Where the heavier nuclei go in HeH₄⁵⁺ as a piece of the body-centred cubic lattice

Sites 1–5 are fixed at (0,0,1), (1,1,0), (2,2,1), (3,3,2) and (4,2,3), in units of 0.9/√3. Arrangement I has He on 1; II has He on 2; III has He on 3. The other sites hold protons. An electron in ℝ³ has H = −½Δ − Σ Zᵢ/rᵢ in atomic units, Zᵢ being the 5 charges and rᵢ its distances to them. How do I, II and III rank by the ground energy E, and by E + U with the nuclear repulsion U?

Bounds are rounded outwards (lower ones down, upper ones up). Differences and the percentage come from the printed bounds.

First, each one's point group, its repulsion, and the upper bound from an atomic orbital exp(−Zᵢrᵢ) on the best site:
I (C₁): U = 5/0.9 + 3/√2.16 + 1/1.8 + 3/√5.13 + 2/√6.48 is in [10.2625, 10.2626]. Site 1 feels the potential 1/0.9 + 1/1.47 + 1/2.26 + 1/2.55 ≈ 2.63, and gives E ≤ −4.53.
II (C₁): U = 6/0.9 + 2/√2.16 + 2/1.8 + 3/√5.13 + 1/√6.48 is in [10.8559, 10.8560]. Site 2 feels the potential 2/0.9 + 1/1.8 + 1/2.26 ≈ 3.22, and gives E ≤ −5.04.
III (C₂): U = 6/0.9 + 4/√2.16 + 1/1.8 + 2/√5.13 + 1/√6.48 is in [11.2197, 11.2198]. Site 3 feels the potential 2/0.9 + 2/1.47 ≈ 3.58, and gives E ≤ −5.39.

By Lieb's monotonicity theorem, E can't fall if none of the 10 distances shrinks. No matching of equal nuclei does that for any two of I, II and III.

Write E = −k²/2. Relative to −½Δ + k²/2, each k/rᵢ has the eigenvalue 1/n on the nth shell of Sturmians (hydrogen orbitals with exponent k) about its site. Raising these to 1/(N+1) past shell N can only strengthen the attraction, and dropping them only weaken it, so finite matrices enclose E (Birman–Schwinger). The table has these enclosures, and how many of the 3 pairs they order.
N | I | II | III | by E | by E+U | time
2 | [−5.93, −3.69] | [−6.15, −4.01] | [−6.19, −4.17] | 0 | 0 | 60 ms
4 | [−5.08, −4.62] | [−5.44, −5.00] | [−5.63, −5.33] | 1 | 0 | 0.1 s
6 | [−4.97, −4.83] | [−5.35, −5.22] | [−5.572, −5.491] | 3 | 3 | 0.3 s
9 | [−4.937, −4.896] | [−5.317, −5.278] | [−5.554, −5.526] | 3 | 3 | 2.9 s

With the best bounds above, the differences in E are II − III in [0.209, 0.276] and I − II in [0.341, 0.421]. So III < II < I. The widest enclosure is 7.0% of the least difference between III and I, 0.589. The differences in E + U are II − I in [0.172, 0.253] and III − II in [0.087, 0.155]. So I < II < III.